Delsarte–Yudin and Cohn–Woo three-point bounds for 27 axes on ℝP⁴ with the long-range repulsion −r^(3/2)

N = 27 undirected axes in ℝ⁵ act as classical particles. Two at an angle θ have the distance r = sin θ. The energy E sums −r^(3/2) over all 351 pairs, and E₀ is its minimum.

Bounds are rounded outwards (lower ones down, upper ones up). The percentages that pairs and triples leave or close come from the printed bounds.

With t = cos²θ, a pair has f(t) = −(1 − t)^(3/4). The zonal polynomials of ℝP⁴ are P₁ = (5t − 1)/4, P₂ = (21t² − 14t + 1)/8, P₃ = (429t³ − 495t² + 135t − 5)/64, P₄ = (2431t⁴ − 4004t³ + 2002t² − 308t + 7)/128, … By the addition theorem, each structure factor S_k = 1 + (2/27) Σ_pairs P_k(t) is a sum of squares. For h = Σ c_k P_k,
E = 364.5 c₀ − 13.5 h(1) + Σ_pairs (f − h) + 13.5 Σ_(k≥1) c_k S_k,
so E₀ ≥ 364.5 c₀ − 13.5 h(1) if h ≤ f and c₁, c₂, … ≥ 0.

Where should h touch f? The uniform moments are ⟨t^j⟩ = 1/5, 3/35, 1/21, … If S₁ to S_m vanished, a particle's 26 partners would have Σ t^j = 27⟨t^j⟩ − 1 = 22/5, 46/35, 2/7, … up to j = m. Rule m, the Gauss or Radau quadrature for these sums, puts w partners at each root t of a polynomial. As f's derivatives are nonnegative, its Hermite interpolant there is an h ≤ f. Each has c_k ≥ 0, and proves E₀ ≥ 13.5 Σ w f. The last column is the rule's own 1 + Σ w P_(m+1)(t), which no real configuration can make negative. All entries are calculated from the unrounded t and w.
m | polynomial | t (w) | f(t) | lower bound | S_(m+1)
1 | 65t − 11 | 0.169 (26) | −0.8702 | −305.435 | −1.5
2 | t(77t − 23) | 0 (11.27), 0.299 (14.73) | −1.000, −0.7664 | −304.5362 | 0.72
At m = 3, 63t² − 7t − 2 has a root outside (0, 1). Rule 2 has S₄ = 2.3, S₅ = −0.20, S₆ = 1.4, S₇ = 1.2, S₈ = 0.92. Imposing S_k ≥ 0 up to k = 14 gives −304.5312.

For an explicit h of degree 2, round the nodes to 0, 0.3, 0.3 (doubled where h is tangent). Calculated unrounded and shown to 6 decimals, f's divided differences are
order 0: −1, −0.765286, −0.765286
order 1: 0.782381, 0.819949
order 2: 0.125225
h = −1 + 0.782381t + 0.125225t(t − 0.3)
= −1 + 0.744814t + 0.125225t²
= −0.840304 + 0.662638 P₁ + 0.047705 P₂.
Here f − h = t(t − 0.3)² f⁽³⁾(ξ)/6 ≥ 0, h(1) = −0.129961 and E₀ ≥ −304.537.

Could real particles follow rule 2? Call its shells A, B. The polynomials ℓ_a = Σ ℓ_ak P_k that are 1 on shell a and 0 on the others are 0.3304 − 2.6783 P₁, 0.6696 + 2.6783 P₁. Sums of their products would be uniform averages, so a pair in shell c, at t, would carry 27 Σ ℓ_ak ℓ_bk P_k(t)/n_k − ℓ_a(1)δ_bc − ℓ_b(1)δ_ac triangles with the other sides a and b, where n_k = 1, 14 counts harmonics. The table uses the unrounded t and ℓ.
ab on c | Gram determinant (best signs) | count
AA on A | 1 | 4.185
AB on A | 0.701 | 6.084
BB on A | 0.403 | 8.646
AA on B | 0.701 | 4.655
AB on B | 0.403 | 6.615
BB on B | 0.43 | 7.116
The counts aren't all integers.

For three distinct particles x, y, z let u = x·y, v = x·z, p = y·z − uv and q = (1 − u²)(1 − v²). The zonal polynomials of the azimuths about x become Q₀ = 1, Q₁ = p, Q₂ = (4p² − q)/3, Q₃ = 2p³ − pq, Q₄ = (16p⁴ − 12p²q + q²)/5, Q₅ = (16p⁵ − 16p³q + 3pq²)/3, … Averaged over triples, for i, j of the parity of k, M_k[i, j] = 25⟨u^i v^j Q_k⟩ + ⟨u^(i+j) (1 − u²)^k⟩ is positive semidefinite, by the same addition theorem, and the Gram determinant requires q ≥ p². A semidefinite program adds this up to total degree D, and interval arithmetic verifies its bound.
D | moments | nearest shells t (w) with w > 0.06, uncertified | lower bound | seconds
8 | 14 | 0.01 (11.8), 0.3 (14.2) | no gain | 0.1
12 | 33 | 0 (9.6), 0.05 (2.3), 0.3 (14) | −304.5292 | 0.6
16 | 63 | 0.003 (7.9), 0.04 (4.4), 0.2 (1.2), 0.32 (12.5) | −304.5206 | 0.8
20 | 107 | 0.01 (10.1), 0.1 (3.1), 0.31 (12.6), 0.42 (0.2) | −304.5194 | 4.2
24 | 168 | 0.001 (9.1), 0.04 (1.4), 0.12 (2.8), 0.29 (6.2), 0.34 (6.4) | −304.5190 | 25

The best of 1000 numerical descents has, numerically, 12 kinds of site, with t from 0 to 0.442. Its verified energy gives −304.5190 ≤ E₀ ≤ −304.4963. Random positions average −294.38, so the correlation energy (the amount that the upper bound saves) is 10.12. Pairs alone leave 0.34% of the correlation energy. Triples close 0% of that at D = 8, 5.7% at D = 12, 30.4% at D = 16, 33.8% at D = 20 and 35.0% at D = 24, leaving 0.22%.

At D = 16 the gain over pairs (uncertified) falls to 87% without q ≥ p², 29% without M₁, 10% without M₂, 18% without M₃, 70% without M₄ and 52% without M₅. It stays above 95% without M₀. These tests don't cover the other constraints. At D = 24, S₁ to S₆ are 0, 0.0019, 0.84, 2.0, 0.20, 1.1 in the relaxed optimum (where 0 means under 10⁻⁴) and 6.0×10⁻⁶, 0.0035, 0.99, 1.7, 0.54, 1.0 in the trial. On the trial, the certificate's slack comes from M₅ (35%), penalized triangles (25%), M₄ (16%), M₃ (10%), M₂ (8%) and smaller terms (6%). No pair's slack can exceed the gap, so interval bounds on it show that a ground state has every r ≥ 0.16.